Error bounds on the C4–C5 π bond order in dibenzofuran

Dibenzofuran, C₁₂H₈O, has the SMILES c1ccc2c(c1)oc1ccccc12, whose order numbers its heavy atoms. It is held planar, with these (y, z) in Å and their images under y → −y: C1 (−3.40, 0.41), C2 (−3.06, −0.96), C3 (−1.73, −1.36), C4 (−0.73, −0.39), C5 (−1.10, 0.97), C6 (−2.42, 1.40), O7 (0, 1.80). Hydrogens lie on the outer bisectors, with C–H = 1.09 Å. Ĥ is the Coulomb Hamiltonian of 14 π electrons (74 more are frozen) in 10 orbitals: π₁² π₂² π₃² π₄² π₅² π₆² π₇² of Hartree–Fock (RHF) in 6-31G, and the lowest 3 of the 6 virtual π combinations closest to the STO-3G space. Its rounded integrals define a finite-basis problem, not the continuum one. Energies are in mEh, with totals counted from E(RHF) = −533.747 Eh. The Fock levels are π₁ −643 (52% on O7), π₂ −501 (11% each on C6 and C9), π₃ −499 (24% on O7), π₄ −390 (17% each on C1 and C10), π₅ −353 (14% each on C12 and C3), π₆ −315, π₇ −298 (17% each on C1 and C10), π₈ 170 (16% each on C1 and C10), π₉ 217 (15% each on C11 and C2) and π₁₀ 239 (15% each on C5 and C8). Percentages are uncertified weights of orbitals on atoms and, below, of vectors in excitations i → a of the RHF determinant (only the largest are listed).

ψ is the lowest of 2510 ¹A₁ states (in C₂v), and A is the C4–C5 π bond order, ½(u†v + v†u) summed over spin, for their atomic p_x orbitals u and v, averaged over its C₂v images. Operators are projected on these states. Atomic orbitals are the valence STO-3G functions, projected on all valence π orbitals, inactive ones included, and Löwdin-orthogonalized. Enclose ⟨A⟩ in ψ from the means E, a and standard deviations σ, Δ of Ĥ, A in trial states φ: configuration interaction truncated by excitation rank. A sharp floor under the second level may be used. Bounds are rounded outwards. Widths are taken from the printed bounds; other table entries, intermediate steps and diagnostics use unrounded values.

As an exception, ratios quoted in the text come from the printed numbers. Bounds on sin θ are rounded up, and the worst-case cos θ down.

The one-electron matrix of A has the rounded eigenvalues −0.19, −0.079, 0 (×6), 0.2, 0.248. Filling the unrounded ones from either end with 7 pairs gives A₋ = −0.54 ≤ A ≤ A₊ = 0.9. Shell by shell, RHF gives 2×0.0892 (π₁) + 2×0.0612 (π₂) + 2×0.0145 (π₃) + 2×0.0072 (π₄) − 2×0.0156 (π₅) + 2×0.0362 (π₆) + 2×0.1097 (π₇) ≈ 0.605. The determinant's Δ² = 2×0.0765² (π₄ → π₁₀) + 2×0.0658² (π₃ → π₁₀) + 2×0.0539² (π₇ → π₉) + 2×0.0407² (π₁ → π₈) + 2×0.0388² (π₄ → π₈) + 2×0.0340² (π₁ → π₁₀) + … ≈ 0.204², and its σ² = 208² is 12% π₅ π₆ → π₉ π₁₀, 8.3% π₆ π₇ → π₈ π₉ and 6.0% π₄ π₆ → π₈ π₁₀. The second ¹A₁ level (53% π₆ → π₈), rounded down, is β = 226. A verified Cholesky factorization of Ĥ − β plus a rank-one term proves that only ψ lies below it (this step needs the whole matrix, and is not timed below).

Write ψ = φ cos θ + χ sin θ, with χ ⊥ φ. Any admixture of levels above β adds to the spread of φ's energy, so (Temple, Eckart) tan θ ≤ σ/(β − E), which for CISD is 60.77/(226 + 48.9): at worst, sin θ = 0.2159 and cos θ = 0.9764. If B ⪰ 0 has mean b in φ, Cauchy–Schwarz gives ⟨B⟩ ≥ ⟨ψ|B|φ⟩²/b ≥ (b cos θ − Δ sin θ)²/b for a positive bracket (Weinhold). Here a = 0.596 and Δ = 0.2120. For B = A + 0.54 the bracket is 1.136×0.9764 − 0.2120×0.2159 = 1.063, so ⟨A⟩ ≥ −0.54 + 1.063²/1.136 ≈ 0.45. For B = 0.9 − A the bracket is 0.304×0.9764 − 0.2120×0.2159 = 0.251, so ⟨A⟩ ≤ 0.9 − 0.251²/0.304 ≈ 0.70.

The same steps for each trial state, with the milliseconds taken to find it, give:
φ | dimension | ms | E | σ | a | Δ | sin θ ≤ | lower | upper
RHF | 1 | <0.1 | 0.0 | 208 | 0.605 | 0.204 | 0.678 | −0.11 | 0.88
CISD | 133 | 1 | −48.9 | 60.8 | 0.596 | 0.212 | 0.216 | 0.45 | 0.70
CISDT | 600 | 24 | −49.7 | 51.7 | 0.595 | 0.213 | 0.185 | 0.48 | 0.68
CISDTQ | 1518 | 350 | −51.3 | 8.97 | 0.594 | 0.214 | 0.0324 | 0.579 | 0.609
CISDTQ5 | 2256 | 1300 | −51.4 | 5.27 | 0.594 | 0.214 | 0.0190 | 0.585 | 0.603

The RHF value, 0.6048, is first excluded by CISDTQ5, and that proves that correlation in this space lowers ⟨A⟩ by 0.001 to 0.020. The width at CISDTQ5 is 173% of 0.0104, the distance from RHF's 0.6048 to the uncertified true 0.5944.

Diagonalization (uncertified) gives E₀ = −51.38 and ⟨A⟩ = 0.5944, and locates the slack. For some of the trial states, the table compares the bound on sin θ that an exact E₀ would allow with the true value, and then shows what the error χ is made of and how much it changes ⟨A⟩:
φ | E − E₀ | Eckart's √((E − E₀)/(β − E₀)) | true sin θ | χ | unsigned cosine of χ and (A − a)φ | linear term, sin 2θ ⟨χ, Aφ⟩ | ⟨A⟩ − a
CISD | 2.5 | 0.095 | 0.044 | 60% quadruples | 0.052 | −0.00096 | −0.0015
CISDT | 1.7 | 0.079 | 0.035 | 92% quadruples | 0.043 | −0.00064 | −0.0010
CISDTQ | 0.036 | 0.012 | 0.0041 | 68% 5-fold excitations | 0.018 | −3.1×10⁻⁵ | −3.9×10⁻⁵
CISDTQ5 | 0.012 | 0.0065 | 0.0022 | 98% 6-fold excitations | 0.011 | −1.1×10⁻⁵ | −1.3×10⁻⁵

At CISDT, the bound on sin θ is 5.3 times the truth: it allows for an error only 277 above E₀, while the root-mean-square excitation is 1470. For CISDT, (A − a)φ is 86% singles and χ mainly quadruples, and taking the two as parallel overstates the linear term 23-fold.

With CISDTQ5's sin θ ≤ 0.0190, the same quantity at some other places (* averaged over equivalent places) is bounded too:
place | range | RHF | a | Δ | lower | upper
C1–C2* | [−0.49, 0.97] | 0.638 | 0.630 | 0.229 | 0.620 | 0.639
C2–C3* | [−0.68, 0.94] | 0.693 | 0.674 | 0.227 | 0.665 | 0.683
C3–C4* | [−0.47, 0.95] | 0.616 | 0.608 | 0.236 | 0.599 | 0.618
C5–C6* | [−0.65, 0.94] | 0.628 | 0.611 | 0.233 | 0.601 | 0.620
C5–O7* | [−0.6, 0.68] | 0.327 | 0.326 | 0.265 | 0.315 | 0.336
C9–C10* | [−0.42, 1] | 0.685 | 0.682 | 0.214 | 0.673 | 0.691
C4–C13 | [−0.37, 0.93] | 0.35 | 0.356 | 0.278 | 0.345 | 0.367

This proves the order C5–O7 < C4–C13 < {C4–C5, C3–C4, C5–C6, C1–C2} < {C2–C3, C9–C10}.